A correlation in the repulsive lattice gas on a three-dimensional net with coordination 5 and 6

The infinite net has sites A, B, C and D in each cell (x,y,z). The bonds are A–B, A–C, A–C(0,1,0), A–C(0,0,−1), A–C(0,1,−1), A–D(1,0,−1), B–C(−1,1,0), B–D, B–D(0,1,0), B–D(0,0,−1), C–D and their translates, where a bare letter means cell 0. Each site holds n = 0 or 1 particles. The Boltzmann weight has a factor (2/5)^(nᵢnⱼ) for each bond and 2^nᵢ for each site. Bound ⟨nᵢnⱼ⟩ on sites B and D(0,1,0), averaged over the lattice's symmetries, in any periodic Gibbs state.

Bounds are rounded outwards (lower ones down, upper ones up), and the gaps between them come from the printed numbers.

Averaging over lattice symmetries keeps a state Gibbs. In a Gibbs state any finite set of free sites has Boltzmann probabilities given its boundary (the Dobrushin–Lanford–Ruelle equations), but the boundary's distribution is unknown. So any quantity's average lies between its least and greatest conditional mean, and terms that average to zero by symmetry may be added to it first. The tables give these conditional means, with one boundary state for each distinct row of means, and in each ⟨X⟩ is the wanted average.

Let site 0 = B be free, with the boundary 1 = A, 2 = C(−1,1,0), 3 = D, 4 = D(0,1,0), 5 = D(0,0,−1). Take X = (n₀n₄ + n₀n₅)/2, Y = n₃, V = (n₄ + n₅)/2 and W = n₀. By symmetry ⟨Y⟩ = ⟨V⟩ and ⟨W⟩ = ⟨Y⟩.
boundary | odds 0:1 | X | Y | V | W | X + (1/22)(Y − V) + (1/59)(W − Y) | X + (6/29)(Y − V) + (3/34)(W − Y)
00000 | 1:2 | 0 | 0 | 0 | 2/3 | 0.011 | 0.059
00001 | 5:4 | 2/9 | 0 | 1/2 | 4/9 | 0.207 | 701/4437
00011 | 25:8 | 8/33 | 0 | 1 | 8/33 | 0.201 | 0.057
00100 | 5:4 | 0 | 1 | 0 | 4/9 | 0.036 | 0.1579
00101 | 25:8 | 4/33 | 1 | 1/2 | 8/33 | 0.131 | 0.1578
00111 | 125:16 | 16/141 | 1 | 1 | 16/141 | 0.098 | 0.035
01000 | 5:4 | 0 | 0 | 0 | 4/9 | 0.008 | 0.039
01001 | 25:8 | 4/33 | 0 | 1/2 | 8/33 | 0.103 | 0.039
01011 | 125:16 | 16/141 | 0 | 1 | 16/141 | 0.070 | −0.083
01100 | 25:8 | 0 | 1 | 0 | 8/33 | 0.033 | 0.140
01101 | 125:16 | 8/141 | 1 | 1/2 | 16/141 | 0.064 | 0.082
01111 | 625:32 | 32/657 | 1 | 1 | 32/657 | 0.033 | −0.035
11000 | 25:8 | 0 | 0 | 0 | 8/33 | 0.004 | 0.021
11001 | 125:16 | 8/141 | 0 | 1/2 | 16/141 | 0.036 | −0.037
11011 | 625:32 | 32/657 | 0 | 1 | 32/657 | 0.004 | −0.154
11100 | 125:16 | 0 | 1 | 0 | 16/141 | 0.030 | 0.129
11101 | 625:32 | 16/657 | 1 | 1/2 | 32/657 | 0.031 | 0.044
11111 | 3125:64 | 64/3189 | 1 | 1 | 64/3189 | 217/62717 | −0.066
X + (1/22)(Y − V) + (1/59)(W − Y) is least at 11111, so ⟨X⟩ ≥ 217/62717. X + (6/29)(Y − V) + (3/34)(W − Y) is greatest at 00001, so ⟨X⟩ ≤ 701/4437.

Using every such identity gives a linear program for the boundary states' probabilities. Each row below adds one set of free sites, which replaces any that it contains. Gaps are relative to |⟨nᵢnⱼ⟩|, which is 0.0695 at the last row's midpoint.
region added | unknowns | ⟨nᵢnⱼ⟩ ≥ | ⟨nᵢnⱼ⟩ ≤ | gap | time
each single site | 48 | 0.008 | 0.149 | 203% | 0.05 s
D(0,0,−1), B | 118 | 0.039 | 0.111 | 104% | 0.04 s
B, D | 176 | 0.042 | 0.102 | 86% | 0.08 s
A, B | 466 | 0.045 | 0.095 | 72% | 0.3 s
B, D(0,1,0), B(0,1,1) | 1,002 | 0.050 | 0.088 | 55% | 1 s
B, D, B(0,0,1) | 2,096 | 0.052 | 0.087 | 50% | 9 s

In row 4, the range is [0.0009, 0.243] from one region and its own symmetries alone, [0.031, 0.155] with identities between single sites and [0.044, 0.098] with those between pairs. With the weight (2/5)^(nᵢnⱼ) changed to w^(nᵢnⱼ), row 4 gives [0.005, 0.045] at w = 1/6, [0.014, 0.062] at w = 1/4, [0.129, 0.160] at w = 3/5 and [0.224, 0.236] at w = 3/4.